Error bounds on the kinetic energy of the aniline radical cation

The aniline radical cation, C₆H₇N⁺, is the planar ring C(NH₂)–CH–CH–CH–CH–CH, numbered 1 to 6 in that order, with N7 on C1. The ring atoms lie on a circle in the yz plane, with z pointing from its centre to C1 and numbers increasing from +z towards +y, and outside bonds are radial (120° angles within substituents). Its bonds, and their symmetric copies, are C1–C2 = 1.44, C2–C3 = 1.38, C3–C4 = 1.42, C1–N7 = 1.34, N–H = 1.01 and C–H = 1.09 Å. Ĥ is the Coulomb Hamiltonian of 7 π electrons (42 more are frozen) in 7 orbitals: π₁² π₂² π₃² π₄¹ of Hartree–Fock (ROHF) in cc-pVDZ, and the 3 virtual π combinations closest to the STO-3G space. Its rounded integrals define a finite-basis problem, not the continuum one. Energies are in mEh, with totals counted from E(ROHF) = −285.510 Eh. The spin-averaged Fock levels are π₁ −738 (40% on N7), π₂ −629 (33% on N7), π₃ −541 (26% each on C2 and C6), π₄ −357 (37% on C4), π₅ 47 (39% on C1), π₆ 56 (26% each on C3 and C5) and π₇ 257 (17% each on C3 and C5). Percentages are uncertified weights of orbitals on atoms and, below, of vectors in excitations i → a of the ROHF determinant (only the largest are listed).

ψ is the lowest of 404 ²B₁ states (in C₂v), and A is the kinetic energy, ½Σp² over the 7 active electrons (in Eh). Operators are projected on these states. Atomic orbitals are the valence STO-3G functions, projected on the active orbitals and Löwdin-orthogonalized. Enclose ⟨A⟩ in ψ from the means E, a and standard deviations σ, Δ of Ĥ, A in trial states φ: configuration interaction truncated by excitation rank. A sharp floor under the second level may be used. Bounds are rounded outwards. Widths are taken from the printed bounds; other table entries, intermediate steps and diagnostics use unrounded values.

As an exception, ratios quoted in the text come from the printed numbers. Bounds on sin θ are rounded up, and the worst-case cos θ down.

The one-electron matrix of A has the rounded eigenvalues 0.888, 1.055, 1.074, 1.523, 2.012, 2.176, 2.453. Filling the unrounded ones from either end with 4 up spins and 3 down spins gives A₋ = 7.55 ≤ A ≤ A₊ = 14.81. Shell by shell, ROHF gives 2×1.148 (π₁) + 2×1.165 (π₂) + 2×1.055 (π₃) + 1.258 (π₄) ≈ 8.0. The determinant's Δ² = 2×0.155² (π₁ → π₅) + 0.180² (π₂ → π₄) + 0.178² (π₁ → π₄) + 2×0.124² (π₂ → π₅) + 0.106² (π₄ → π₅) + 0.0803² (π₄ → π₇) + … ≈ 0.413², and its σ² = 227² is 12% π₃² → π₆², 10% π₂ π₃ → π₆ π₇ and 9.9% π₂ → π₅. The second ²B₁ level (73% π₂ → π₄), rounded down, is β = 69. A verified Cholesky factorization of Ĥ − β plus a rank-one term proves that only ψ lies below it (this step needs the whole matrix, and is not timed below).

Write ψ = φ cos θ + χ sin θ, with χ ⊥ φ. Any admixture of levels above β adds to the spread of φ's energy, so (Temple, Eckart) tan θ ≤ σ/(β − E), which for CISD is 73.96/(69 + 64.6): at worst, sin θ = 0.485 and cos θ = 0.8745. If B ⪰ 0 has mean b in φ, Cauchy–Schwarz gives ⟨B⟩ ≥ ⟨ψ|B|φ⟩²/b ≥ (b cos θ − Δ sin θ)²/b for a positive bracket (Weinhold). Here a = 8.094 and Δ = 0.6137. For B = A − 7.55 the bracket is 0.544×0.8745 − 0.6137×0.485 = 0.178, so ⟨A⟩ ≥ 7.55 + 0.178²/0.544 ≈ 7.60. For B = 14.81 − A the bracket is 6.716×0.8745 − 0.6137×0.485 = 5.575, so ⟨A⟩ ≤ 14.81 − 5.575²/6.716 ≈ 10.2.

The same steps for each trial state, with the milliseconds taken to find it, give:
φ | dimension | ms | E | σ | a | Δ | sin θ ≤ | lower | upper
ROHF | 1 | <0.1 | 0.0 | 227 | 7.995 | 0.413 | 0.957 | A₋ | 14.45
CIS | 15 | 0.1 | −14.5 | 209 | 8.012 | 0.447 | 0.929 | A₋ | 14.16
CISD | 89 | 0.3 | −64.6 | 74.0 | 8.094 | 0.614 | 0.485 | 7.60 | 10.18
CISDT | 239 | 1 | −67.2 | 50.1 | 8.101 | 0.628 | 0.346 | 7.71 | 9.31
CISDTQ | 361 | 4 | −68.6 | 10.9 | 8.108 | 0.644 | 0.0787 | 8.00 | 8.26
CISDTQ5 | 399 | 4 | −68.7 | 4.87 | 8.109 | 0.645 | 0.0354 | 8.063 | 8.163

The ROHF value, 7.9951, is first excluded by CISDTQ, and CISDTQ5 proves that correlation in this space raises ⟨A⟩ by 0.067 to 0.168 Eh. The width at CISDTQ5 is 88% of 0.114, the distance from ROHF's 7.995 to the uncertified true 8.109.

Diagonalization (uncertified) gives E₀ = −68.68 and ⟨A⟩ = 8.1088, and locates the slack. For some of the trial states, the table compares the bound on sin θ that an exact E₀ would allow with the true value, and then shows what the error χ is made of and how much it changes ⟨A⟩:
φ | E − E₀ | Eckart's √((E − E₀)/(β − E₀)) | true sin θ | χ | cosine of χ and (A − a)φ | linear term, sin 2θ ⟨χ, Aφ⟩ | ⟨A⟩ − a
CISD | 4.1 | 0.18 | 0.064 | 59% triples | 0.052 | 0.0041 | 0.015
CISDT | 1.5 | 0.11 | 0.032 | 88% quadruples | 0.096 | 0.0039 | 0.0078
CISDTQ | 0.053 | 0.020 | 0.0050 | 82% 5-fold excitations | 0.036 | 0.00023 | 0.00036
CISDTQ5 | 0.0087 | 0.0080 | 0.0018 | 98% 6-fold excitations | 0.025 | 5.7×10⁻⁵ | 7.8×10⁻⁵

At CISDT, the bound on sin θ is 11 times the truth: it allows for an error only 138 above E₀, while the root-mean-square excitation is 1550. For CISDT, (A − a)φ is 53% doubles and χ mainly quadruples, and taking the two as parallel overstates the linear term 10-fold.

With CISDTQ5's sin θ ≤ 0.0354, other observables are bounded too:
observable | range | ROHF | a | Δ | lower | upper
dipole moment μ_z, Σqz over all charges q, about the centre of nuclear charge (in D) | [−26.2, 47.4] | 1.9 | 3.2 | 7.28 | 2.6 | 3.8
π population of C6, the number of electrons in its atomic orbital, averaged over its C₂v images | [0, 2] | 0.991 | 0.985 | 0.418 | 0.954 | 1.016